Two bosons in a lattice of three wells, in one dimension

Two bosons (ħ = m = 1) move in the continuum between hard walls at x = ±3, in the potential v(x) = −0.5 cos(πx). They have the Gaussian repulsion w(r) = 0.5 exp(−r²). E is the lowest level, and E′ the second level.

Bounds, including those on one-particle levels and Onsager's cost, are rounded outwards (lower ones down, upper ones up). Gaps come from the printed numbers.

The lowest one-particle levels are:
orbital | free wavenumber | energy to first order in v | certified at least
1 | (1/6)π | 0.137 + 0 | 0.108
2 | (1/3)π | 0.548 + 0 | 0.503
3 | (1/2)π | 1.234 − 0.250 | 0.977
4 | (2/3)π | 2.193 + 0 | 2.224
Dropping w gives E ≥ 2 × 0.108 = 0.216.

Onsager: w is positive definite, so the two particles with countercharges 0.7 and 0.7 at −0.75 and 0.75 have energy ≥ 0, self-terms included. In place of their repulsion, v gains 0.7w(|x + 0.75|) + 0.7w(|x − 0.75|), at a cost of ½(2 + 0.7² + 0.7²)w(0) + 0.49w(1.5) ≤ 0.771. The new levels give E ≥ 2 × 0.404 − 0.771 = 0.037, worse than dropping w.

A preliminary trial state gives E ≤ 0.4. Bazley's inequality w ≥ P[P(w + c)⁻¹P]⁻¹P − c holds for any projection P and shift c > 0. If P keeps the orbital products with energy under the cutoff 0.4 + c, all others stay at or above 0.4, and a finite matrix gives the bound. For the orbitals (1,1) alone, ⟨w⟩ ≈ 0.204 would become 1/1.518 − 0.5 ≈ 0.159 at c = 0.5. The cutoff 0.9 keeps (1,1) and (1,2), where 1/(w + 0.5) ≈ [[1.518, 0], [0, 1.483]]. From unrounded entries and orbital energies, H becomes [[0.376, 0], [0, 0.787]], which gives 0.376. The final trial state's main configurations in the first eight orbitals have these uncertified weights.
orbitals | energy | in that matrix's lowest state | in the final trial state
(1,1) | 2 × 0.108 = 0.216 | 1.0000 | 0.9701
(2,2) | 2 × 0.503 = 1.006 | left out | 0.0154
(1,3) | 0.108 + 0.977 = 1.085 | left out | 0.0120
(3,3) | 2 × 0.977 = 1.954 | left out | 0.0020
(2,4) | 0.503 + 2.224 = 2.727 | left out | 0.0004
all others | – | under 0.0005 | 0.0001

Rayleigh–Ritz gives upper bounds, and gaps are relative to w's effect, 0.178.
c | cutoff | states | lower | upper | gap | time
0.5 | 0.9 | 2 | 0.376 | 0.422 | 26% | 40 ms
3 | 3.4 | 9 | 0.3934 | 0.3947 | 0.73% | 40 ms
10 | 10.4 | 29 | 0.3938429 | 0.3938468 | 0.0022% | 40 ms
So 0.3938429 ≤ E ≤ 0.3938468. The trial state has ⟨w⟩ ≈ 0.148 and largest natural occupations 1.963, 0.032, 0.005, under 0.001.

The same method encloses the other states.
state | bound without w | main orbitals and weight | lower | upper | minus E
second level | 0.611 | (1,2), 98% | 0.807301 | 0.807314 | [0.4134542, 0.4134711]
third level | 1.006 | (2,2), 78% | 1.128488 | 1.128503 | [0.7346412, 0.7346601]

Other repulsions give:
w | E | E′ − E
0.05 exp(−r²) | [0.23766, 0.23767] | [0.39636, 0.39638]
0.125 exp(−r²) | [0.26684, 0.26685] | [0.39872, 0.39874]
0.25 exp(−r²) | [0.31268, 0.31269] | [0.40306, 0.40308]
0.75 exp(−r²) | [0.46149, 0.46150] | [0.42614, 0.42616]